A moment bootstrap for the Hubbard model on the Tasaki square lattice at n = 5/3

Spin-½ electrons move on an infinite two-dimensional lattice with sites A, B and C in each cell. Each cell's bonds, with the far end's cell offset in brackets, are of two types:
  α (base): A–A(1,0), A–A(0,1), with t = 1
  β (teeth): A–B, A–C, B–A(1,0), C–A(0,1), with t = 0.7
Coordination numbers are 8 for A, and 2 for B and C.

  H = −Σ_bonds t T_ij + Σ_sites U d_i,

with T_ij = Σ_σ (c†_iσ c_jσ + h.c.), n_i = n_i↑ + n_i↓ and d_i = n_i↑ n_i↓. Here U = 5. There are n = 5/3 electrons per site, or 5 per cell, and e is the ground-state energy per site. Which families of operators raise the lower bound on e most?

Bounds on e are rounded outwards (lower ones down, upper ones up). Gaps and percentages come from the rounded bounds.

For any operators O_a, the matrix ⟨O_a† O_b⟩ is positive semidefinite. The expectation values (moments) of a ground state averaged over the symmetries of H obey this. So the least energy of all symmetric moments that do, and that have the given density, is a lower bound, which a sum of squares certifies. Sites are named by position, so B10 is site B of cell (1,0). The equations of motion
  [c↑(A11), H] = −[c↑(A01) + c↑(A10) + c↑(A12) + c↑(A21)] − 0.7 [c↑(B01) + c↑(C10) + c↑(B11) + c↑(C11)] + 5 n↓(A11) c↑(A11),
  [c↑(B00), H] = −0.7 [c↑(A00) + c↑(A10)] + 5 n↓(B00) c↑(B00)
suggest which O to try.

Positive density matrices on single bonds, kept throughout, give e ≥ 1.9412. At that optimum the amplitudes g = ⟨c†_i↑ c_j↑⟩ around site A have Σg² = 4 × 0.3492² + 4 × 0.1581² ≈ 0.588, above Pauli's limit ⟨n↑⟩(1 − ⟨n↑⟩) = 0.640 × 0.360 ≈ 0.230. Operators are taken from windows: those of radius 0 to 3, counted in bonds, around the site B00 hold 1, 3, 15 and 41 sites. Taking as O every c_i and c†_i in the largest window gives 2.5655. That optimum has Σg² = 4 × 0.185² + 4 × 0.075² ≈ 0.159. The site is empty, spin up, spin down or doubly occupied with probabilities 0.0036, 0.37155, 0.37155 and 0.2533, for which Cauchy–Schwarz allows 0.37155(√0.0036 + √0.2533)² ≈ 0.118, so no state has these moments. Adding b_iσ = (2n_i,−σ − 1)c_iσ gives 2.6371. With windows of radius 0, 1, 2 and 3 this bound is 1.9412, 2.3338, 2.6115 and 2.6371.

Upper bounds come from trial states. Uncorrelated sites, filled at random so as to minimize just the on-site terms, have energy 10/3. A Hartree–Fock state in a doubled cell (local spins up to 0.23, hardly any net spin, densities that differ by up to 0.18 on equivalent sites) gives e ≤ 2.7635. Separate strips holding 5/6 of the bonds, in matrix-product states of bond dimension 50, give e ≤ 2.7919. A gap is the distance from a lower bound to 2.7635, relative to the energy 10/3 − 2.7635 ≈ 0.5698 gained over the uncorrelated sites.

Each round now tries every remaining family and keeps the best. One-site operators fill the window of radius 2, and the others that of radius 1, which has 3 bonds. Here a pair i, j is a bond; a triple i, j, k is any three connected sites; ñ_i = n_i − 1; S is the spin. Adjoints and all spin components are included. The 3-site ρ is the density matrix of the sites A00 B00 A10. A ground state also has ⟨[H, O]⟩ = 0, which is tried for number-conserving O of low degree whose equation needs no new moments. Each entry is the rise of the rounded lower bound, in percent of the distance 0.1264 from 2.6371 to the upper bound, and 0 stands for anything under 0.05.
family | new moments at first | round 1 | round 2 | round 3 | round 4 | round 5 | round 6
{n_i, n_i², S_i, c†_i c_j} | 110 | 0.2 | 0 | 0.2 | 0 | 0 | 0
{c_i c_i, c_i c_j} | 33 | 0 | 0 | 0 | 0 | 0 | 0
ñ_i c_j | 144 | 2.1 | 1.2 | 0.8 | 0.6 | 0.5 | kept
S_i c_j | 145 | 12.7 | 7.8 | kept | kept | kept | kept
c†_i c_j c_j | 147 | 3.7 | 0.7 | 1.2 | 0.6 | 0.4 | 0.6
{c†_i b_j, b†_i b_j} | 26 | 0.3 | 0.1 | 0 | 0 | 0 | 0
S_i b_j | 145 | 10.1 | 4.5 | 0.6 | 0.7 | kept | kept
c†_i c_j c_k | 151 | 0 | 0.1 | 1.2 | kept | kept | kept
ñ_i ñ_j c_k | 87 | 0 | 0 | 0 | 0.1 | 0.1 | 0
3-site ρ | 42 | 2.1 | 0.6 | 0.6 | 0.3 | 0.2 | 0.1
⟨[H, O]⟩ = 0 | 0 | 14.4 | kept | kept | kept | kept | kept
Once S_i c_j is in, the gain from c†_i c_j c_k grows from 0.1% to 1.2%.

In the ladder each row adds to those above it. The last columns are some uncertified means at one optimum. Sums and limits use their unrounded values.
added | moments | largest matrix | seconds for this solve alone | lower bound | gap | d_i on A | d_i on B and C | T_ij on α | T_ij on β | S_i·S_j on α | Σg² | its Cauchy–Schwarz limit
bonds only | 22 | 4 | <0.1 | 1.9412 | 144% | 0.356 | 0.861 | 1.397 | 0.632 | −0.216 | 0.588 | 0.216
c_i | 65 | 41 | <0.1 | 2.5655 | 35% | 0.253 | 0.875 | 0.739 | 0.301 | −0.370 | 0.159 | 0.118
b_i | 169 | 82 | 0.3 | 2.6371 | 22% | 0.353 | 0.829 | 0.595 | 0.341 | −0.314 | 0.118 | 0.156
⟨[H, O]⟩ = 0 | 169 | 82 | 0.3 | 2.6553 | 19% | 0.271 | 0.869 | 0.560 | 0.342 | −0.386 | 0.108 | 0.136
S_i c_j | 314 | 88 | 0.5 | 2.6651 | 17% | 0.301 | 0.860 | 0.577 | 0.340 | −0.022 | 0.112 | 0.162
c†_i c_j c_k | 465 | 94 | 0.6 | 2.6666 | 17% | 0.312 | 0.855 | 0.580 | 0.339 | −0.016 | 0.113 | 0.166
S_i b_j | 602 | 100 | 1 | 2.6675 | 17% | 0.316 | 0.853 | 0.578 | 0.339 | −0.018 | 0.112 | 0.166
ñ_i c_j | 740 | 106 | 1 | 2.6681 | 17% | 0.317 | 0.852 | 0.576 | 0.340 | −0.020 | 0.112 | 0.166
c†_i c_j c_j | 878 | 112 | 2 | 2.6688 | 17% | 0.318 | 0.852 | 0.579 | 0.339 | −0.019 | 0.112 | 0.168
all the others at once | 1136 | 115 | 4 | 2.6689 | 17% | 0.319 | 0.852 | 0.579 | 0.339 | −0.020 | 0.112 | 0.168

From the bound 2.6688 after round 6, leaving out c_i costs 0.2086; b_i costs 0.0250; ⟨[H, O]⟩ = 0 costs 0.0080; S_i c_j costs 0.0028; ñ_i c_j costs 0.0008; c†_i c_j c_j costs 0.0007; S_i b_j costs 0.0006; c†_i c_j c_k costs 0.0005.

The gap 0.0946 of the best bound splits among the terms of H by the difference of their uncertified means:
term | coefficient per site | mean in the bound | in the best trial state | part of the gap
d_i on A | 5/3 | 0.3185 | 0.4424 | 0.207
d_i on B and C | 10/3 | 0.8521 | 0.7976 | −0.182
T_ij on α bonds | −2/3 | 0.5788 | 0.4325 | 0.098
T_ij on β bonds | −14/15 | 0.3388 | 0.3687 | −0.028

Result: 2.6689 ≤ e ≤ 2.7635, a gap of 17%.